Barta and Temple with polynomials for a linear-plus-quadratic potential in a disc

(a) A particle in the unit disc, with ψ = 0 on the boundary, has H = −∇² + V with V = −4r − 2r² (ħ²/2m = 1). E₀ is its lowest energy with angular momentum ℓ = 1. Enclose E₀.
(b) As in (a), with V = −4r − 4r².
(c) As in (a), with V = −4r − 20r².

Bounds are rounded outwards (lower ones down, upper ones up), the second level without V is rounded down, and energy variances are rounded up. Gaps and percentages come from the rounded numbers as printed.

(a) Writing ψ = re^(iθ)f(r) makes f a radial function in 4 dimensions, with ∇²f = f″ + 3f′/r and weight r³.

If f > 0 inside, Barta's inequality gives E₀ ≥ inf U, where U = Hf/f.

For f = (1 − r)(1 − r/4) = 1 − 5r/4 + r²/4, Hf = 15/(4r) − 2 − 4r + 3r² + 3r³/2 − r⁴/2, and
  r(4 − r)(1 − r)(U − 28/3) = 15 − 136r/3 + 92r²/3 + 8r³/3 + 6r⁴ − 2r⁵ = r(r − 2/3)²[r(10/3 − 2r) + 8] + (1076/27)(r − 165/269)² + 5/807 ≥ 0
so E₀ ≥ 28/3 > 9.3333.

For f = (1 − r)(1 + r − 9r²/8) = 1 − 17r²/8 + 9r³/8, Hf = 17 − 167r/8 − 2r² + 17r³/2 − r⁴/4 − 9r⁵/4, and
  (1 − r)(8 + 8r − 9r²)(U − 67/6) = 140/3 − 167r + 1043r²/6 − 65r³/2 − 2r⁴ − 18r⁵ = (r − 2/3)²[(1 − r)(619/6 + 44r + 18r²) + 695/576] + (1225/576)(r − 38/105)² ≥ 0
so E₀ ≥ 67/6 > 11.1666.

Without V the second level of this sector is j² > 49, with j the second zero of the Bessel function of order 1. As
  V + 6 = 6 − 4r − 2r² = (1 − r)(6 + 2r) ≥ 0
H's second level is E₁ ≥ 49 − 6 = 43 = ρ. If E₁ ≥ ρ, then (H − E₀)(H − ρ) ≥ 0, so a state of mean energy η < ρ and variance σ² gives Temple's bounds η − σ²/(ρ − η) ≤ E₀ ≤ η.

For f = 1 + r/2 − 3r² + 3r³/2, (H − 12)f = −3/(2r) + 12 − 65r/2 + 32r² − 7r³ − 3r⁵. Averaging over the normalized measure, ⟨rⁿ⟩ = 4/(n + 4). Then
  ‖f‖² = ⟨1 + r − 23r²/4 + 21r⁴/2 − 9r⁵ + 9r⁶/4⟩ = 1 + 4/5 − 23/6 + 21/4 − 4 + 9/10 = 7/60
  (f, (H − 12)f) = ⟨−3/(2r) + 45/4 − 22r − 45r²/2 + 249r³/2 − 593r⁴/4 + 66r⁵ − 12r⁶ + 9r⁷ − 9r⁸/2⟩ = −2 + 45/4 − 88/5 − 15 + 498/7 − 593/8 + 88/3 − 24/5 + 36/11 − 3/2 = −241/9240
  ‖(H − 12)f‖² = ⟨9/(4r²) − 36/r + 483/2 − 876r + 7381r²/4 − 2248r³ + 1488r⁴ − 520r⁵ + 244r⁶ − 192r⁷ + 42r⁸ + 9r¹⁰⟩ = 9/2 − 48 + 483/2 − 3504/5 + 7381/6 − 8992/7 + 744 − 2080/9 + 488/5 − 768/11 + 14 + 18/7 = 37/990
so η = 12 + (−241/9240)/(7/60) = 12695/1078 and σ² = (37/990)/(7/60) − (241/1078)² < 0.271. Thus E₀ ≥ 12695/1078 − 0.271/(43 − 12695/1078) > 11.7677.

So 11.7677 ≤ E₀ ≤ 11.7765, a gap of 0.060% of the kinetic energy (14.7). Numerically (uncertified) E₀ ≈ 11.77469. On the same scale the lower bounds 9.3333, 11.1666 and 11.7677 miss it by 17%, 4.1% and 0.048%, and the upper by 0.012%.

(b) For f = (1 − r)(1 + r/2) = 1 − r/2 − r²/2, Hf = 3/(2r) + 4 − 4r − 2r² + 4r³ + 2r⁴, and
  r(1 − r)(2 + r)(U − 73/9) = 3 − 74r/9 + r²/9 + 37r³/9 + 8r⁴ + 4r⁵ = (r − 1/2)²(12 + 136r/9 + 12r² + 4r³) + 2r²/9 ≥ 0
so E₀ ≥ 73/9 > 8.1111.

For f = (1 − r)(1 + r − r²) = 1 − 2r² + r³, Hf = 16 − 19r − 4r² + 8r³ + 4r⁴ − 4r⁵, and
  (1 − r)(1 + r − r²)(U − 61/6) = 35/6 − 19r + 49r²/3 − 13r³/6 + 4r⁴ − 4r⁵ = (r − 2/3)²[(1 − r)(15/2 + 16r/3 + 4r²) + 283/69] + (3025/1242)(r − 29/55)² ≥ 0
so E₀ ≥ 61/6 > 10.1666.

As
  V + 8 = 8 − 4r − 4r² = (1 − r)(8 + 4r) ≥ 0
H's second level is E₁ ≥ 49 − 8 = 41 = ρ.

For f = 1 + r/2 − 3r² + 3r³/2, (H − 11)f = −3/(2r) + 13 − 32r + 27r² − 13r³/2 + 6r⁴ − 6r⁵. Averaging over the normalized measure, ⟨rⁿ⟩ = 4/(n + 4). Then
  ‖f‖² = ⟨1 + r − 23r²/4 + 21r⁴/2 − 9r⁵ + 9r⁶/4⟩ = 1 + 4/5 − 23/6 + 21/4 − 4 + 9/10 = 7/60
  (f, (H − 11)f) = ⟨−3/(2r) + 49/4 − 21r − 121r²/4 + 245r³/2 − 505r⁴/4 + 57r⁵ − 123r⁶/4 + 27r⁷ − 9r⁸⟩ = −2 + 49/4 − 84/5 − 121/6 + 70 − 505/8 + 76/3 − 123/10 + 108/11 − 3 = 13/1320
  ‖(H − 11)f‖² = ⟨9/(4r²) − 39/r + 265 − 913r + 3491r²/2 − 1915r³ + 1319r⁴ − 891r⁵ + 3001r⁶/4 − 402r⁷ + 114r⁸ − 72r⁹ + 36r¹⁰⟩ = 9/2 − 52 + 265 − 3652/5 + 3491/3 − 7660/7 + 1319/2 − 396 + 3001/10 − 1608/11 + 38 − 288/13 + 72/7 = 133/4290
so η = 11 + (13/1320)/(7/60) = 1707/154 and σ² = (133/4290)/(7/60) − (13/154)² < 0.259. Thus E₀ ≥ 1707/154 − 0.259/(41 − 1707/154) > 11.0757.

So 11.0757 ≤ E₀ ≤ 11.0845, a gap of 0.060% of the kinetic energy (14.7). Numerically (uncertified) E₀ ≈ 11.08243. On the same scale the lower bounds 8.1111, 10.1666 and 11.0757 miss it by 20%, 6.2% and 0.046%, and the upper by 0.014%.

(c) For f = (1 − r)(1 + r) = 1 − r², Hf = 8 − 4r − 20r² + 4r³ + 20r⁴, and
  (1 − r)(1 + r)(U − 8/3) = 16/3 − 4r − 52r²/3 + 4r³ + 20r⁴ = (r − 2/3)²(95/18 + 92r/3 + 20r²) + (169/18)(r − 22/39)² ≥ 0
so E₀ ≥ 8/3 > 2.66.

As
  V + 24 = 24 − 4r − 20r² = (1 − r)(24 + 20r) ≥ 0
H's second level is E₁ ≥ 49 − 24 = 25 = ρ.

For f = 1 − 2r² + r³, (H − 6)f = 10 − 19r − 8r² + 2r³ + 36r⁴ − 20r⁵. Averaging over the normalized measure, ⟨rⁿ⟩ = 4/(n + 4). Then
  ‖f‖² = ⟨1 − 4r² + 2r³ + 4r⁴ − 4r⁵ + r⁶⟩ = 1 − 8/3 + 8/7 + 2 − 16/9 + 2/5 = 31/315
  (f, (H − 6)f) = ⟨10 − 19r − 28r² + 50r³ + 33r⁴ − 32r⁵ − 70r⁶ + 76r⁷ − 20r⁸⟩ = 10 − 76/5 − 56/3 + 200/7 + 33/2 − 128/9 − 28 + 304/11 − 20/3 = −331/6930
  ‖(H − 6)f‖² = ⟨100 − 380r + 201r² + 344r³ + 708r⁴ − 1800r⁵ + 188r⁶ + 464r⁷ + 1216r⁸ − 1440r⁹ + 400r¹⁰⟩ = 100 − 304 + 134 + 1376/7 + 354 − 800 + 376/5 + 1856/11 + 1216/3 − 5760/13 + 800/7 = 15628/15015
so η = 6 + (−331/6930)/(31/315) = 3761/682 and σ² = (15628/15015)/(31/315) − (331/682)² < 10.4. Thus E₀ ≥ 3761/682 − 10.4/(25 − 3761/682) > 4.98.

So 4.98 ≤ E₀ ≤ 5.52, a gap of 3.6% of the kinetic energy (15.2). Numerically (uncertified) E₀ ≈ 5.263. On the same scale the lower bounds 2.66 and 4.98 miss it by 17% and 1.9%, and the upper by 1.7%.